Free energy of the spin-½ transverse-field Ising antiferromagnet on the medial trellis lattice at T = 3

The infinite medial trellis lattice has sites A to E in each cell (x,y). The bonds are A–B, A–B(1,0), A–D(1,−1), A–E(0,−1), B–C, B–C(−1,0), C–D, C–E, D–E, D–E(−1,0) and their translates, where a bare letter means cell 0. Each site has Pauli matrices X, Y, Z, and H is the sum of XᵢXⱼ over bonds and −4 Zᵢ over sites. Bound f = −T ln tr e^(−H/T) per site.

Bounds are rounded outwards (lower ones down, upper ones up). Gaps and their scale Δ come from the printed numbers, and Δ is rounded up.

Cover the lattice with copies of a tile of N sites. The product of their Gibbs states gives Nf ≤ −T ln tr e^(−H_tile/T) + ⟨cut bonds⟩ (Gibbs–Bogoliubov). For a lower bound, put bonds related by H's symmetries in one class, and divide each coupling in the tile by the share of its class that the tiles keep. H is then the mean of that tiling's symmetric images, and as f is concave in H, Nf is at least the scaled tile's free energy.

The tile 1 = A, 2 = B, 3 = C, 4 = D, 5 = E has the trace e^(6.76) + e^(4.62) + e^(4.37) + e^(4.21) + e^(3.72) + … ≈ 1232.9, and the cut bonds average zero, so f ≤ −4.2702. Scaling 1–2, 2–3, 3–4, 3–5, 4–5 by 2 makes the trace e^(7.03) + e^(5.34) + e^(4.83) + e^(4.47) + e^(3.57) + … ≈ 1680.6, so f ≥ −4.4562.

These are the bounds from the most compact tiles found, with times that leave out that search.
N | bonds kept | f ≥ | f ≤ | time
5 | 5 of 10 | −4.4562 | −4.2702 | 0.01 s
10 | 14 of 20 | −4.4016 | −4.2981 | 0.5 s

Now order the sites by y, then x, then letter. Give each a shield, a few earlier sites, and let h be its bonds to earlier sites plus its field. By strong subadditivity, f is at least the mean over sites of ⟨h⟩ − T[S(site and shield) − S(shield)]. Each term alone is at least −T ln λmax(R), where R is e^(−h/T) traced over the site.
A has the earlier neighbours D(1,−1), E(0,−1), and R has eigenvalues 4.057 (×2), 4.665 (×2). Its shield then grows by A(−1,0), C(−1,0).
B has the earlier neighbours A, C(−1,0), A(−1,0), and R has eigenvalues 4.206 (×6), 5.483 (×2). Its shield then grows by E(−1,0).
C has the earlier neighbour B, and R = 4.206. Its shield then grows by E(−1,0), A, D(2,−1).
D has the earlier neighbours C, E(−1,0), and R has eigenvalues 4.057 (×2), 4.665 (×2). Its shield then grows by D(−1,0), E(−2,0).
E has the earlier neighbours D, C, and R has eigenvalues 4.057 (×2), 4.665 (×2). Its shield then grows by A, E(−1,0).
So −(3/5) ln(4.665 × 5.483 × 4.206 × 4.665 × 4.665) gives f ≥ −4.66. The Markov entropy decomposition instead minimizes that mean over density matrices that agree wherever their images under H's symmetries overlap, with shields grown to k sites. Its gap to the best tiling's f ≤ −4.2981 is given relative to Δ = 2.27, the most that the best lower bound lets f lie below −T ln 2.
k | unknown averages | f ≥ | gap/Δ | time
1 | 79 | −4.3822 | 3.7% | 0.2 s
2 | 89 | −4.3777 | 3.5% | 0.2 s
3 | 238 | −4.3575 | 2.6% | 0.3 s
4 | 1105 | −4.3453 | 2.1% | 3 s

These are some uncertified averages in the density matrices that attain those bounds.
average | k = 1 | k = 2 | k = 4
⟨XX⟩ on A, B | −0.250 | −0.250 | −0.172
⟨XX⟩ on A, D(1,−1) | −0.135 | −0.131 | −0.127
⟨XX⟩ on D, E | −0.134 | −0.128 | −0.120
⟨Z⟩ on A | 0.804 | 0.805 | 0.832
⟨Z⟩ on B | 0.803 | 0.801 | 0.824
⟨Z⟩ on D | 0.833 | 0.837 | 0.838
⟨XX⟩ on A, C(−1,0) | 0.409 | 0.407 | 0.081
⟨XX⟩ on A, A(−1,0) | 0.409 | 0.407 | 0.068
⟨XX⟩ on C(−1,0), A(−1,0) | 0.409 | 0.407 | 0.064

For comparison, the high-temperature series −T ln 2 − 9T⁻¹ + (2/5)T⁻² + (959/30)T⁻³ is no bound. It is set beside the bounds on f here.
T | k = 3 ≥ | tiles ≤ | series
12 | −9.059 | −9.024 | −9.046
6 | −5.542 | −5.487 | −5.500
3 | −4.358 | −4.298 | −3.851
3/2 | −4.148 | −4.092 | 2.610
3/4 | −4.152 | −4.081 | 63.964